The transverse-field Ising model on a strip of 4 edge-sharing triangles, at Γ = 1

With Pauli matrices on 6 sites, H = C − Γ Σ Xᵢ and C = Σ J ZᵢZⱼ over 9 bonds:
J = 2 on 1–3, 4–6
J = 1 on 1–2, 2–4, 3–4, 3–5, 5–6
J = −1 on 2–3, 4–5
Bound the lowest energy E₀.

Bounds are rounded outwards (lower ones down, upper ones up), and the values g(b) are rounded down before they are summed. Errors come from the printed bounds.

C is least, −11, in 2 configurations, such as {1,4,5} down. So −11 − 6×1 = −17 ≤ E₀ ≤ −11. Give each site half of its bonds' energy, of size at most ½Σ|J|. Xᵢ anticommutes with that, so E₀ ≥ −4×√(1² + 1.5²) − 2×√(1² + 2.5²) ≥ −12.597.

No off-diagonal element is positive, so E₀ ≥ min Hψ/ψ over configurations, for any ψ > 0 (Barta). Take ψ = r^(C/2) with r = 0.66. If flipping site i raises C by 2bᵢ, then Hψ/ψ = Σ g(bᵢ) with g(b) = −b/2 − 0.66ᵇ, which is at least −2.626 at b = 5, −1.788 at 3, −1.16 at 1, −1.016 at −1, −1.979 at −3, −5.486 at −5. The worst configuration at each value of C:
C | configurations | down spins of the worst | Hψ/ψ
−11 | 2 | {1,4,5} | 2g(5) + 4g(3) ≥ −12.404
−5 | 10 | {2,3} | g(5) + 2g(3) + 2g(1) + g(−3) ≥ −10.501
−3 | 8 | {2,3,5} | 3g(3) + 3g(−1) ≥ −8.412
−1 | 6 | {1,5} | 2g(3) + 2g(1) + g(−1) + g(−5) ≥ −12.398
1 | 16 | {1} | g(3) + 2g(1) + g(−1) + 2g(−3) ≥ −9.082
3 | 14 | {2,4} | 2g(1) + 2g(−1) + 2g(−3) ≥ −8.31
5 | 6 | {2} | g(1) + 3g(−1) + g(−3) + g(−5) ≥ −11.673
7 | 2 | {} | 2g(−1) + 4g(−3) ≥ −9.948
So Barta's bound is E₀ ≥ −12.404.

The eigenvector certifies −11.88061 ≤ E₀ ≤ −11.88060. It has mean X ≈ 0.30, and weight ≈ 0.87 on the 2 minima of C. Optimized Barta and Rayleigh bounds, with sizes counted after symmetry, and errors from that upper end relative to the 0.8806 that it gains below −11:
  log ψ ∝ C (1 parameter): −12.400 (59%) and −11.686 (22%)
  a weight per bond (5 parameters): −12.077 (22%) and −11.736 (16%)
  + ZᵢZⱼ at distance 2 (8 parameters): −11.991 (13%) and −11.839 (4.7%)
  + all ZᵢZⱼ (9 parameters): −11.957 (8.7%) and −11.846 (3.9%)
  + any function of each bᵢ (13 parameters): −11.892 (1.3%) and −11.8778 (0.32%)
Minimizing ⟨H⟩ subject only to ⟨O†O⟩ ≥ 0 needs no enumeration. It gives −12.061 (20%; 30 moments) with O spanned by 1 and single Paulis, −12.061 (20%; 56 moments) with bond ZZ too and −11.8841 (0.40%; 250 moments, 0.1 s) with all bond strings.

The two simple lower bounds at other fields, each retuned:
Γ | anticommutation ≥ | r | Barta ≥ | E₀ ≤
0.25 | −11.11 | 0.49 | −11.14 | −11.05
3 | −21.23 | 0.8386 | −20.57 | −19.62
10 | −61.07 | 0.9498 | −60.75 | −60.40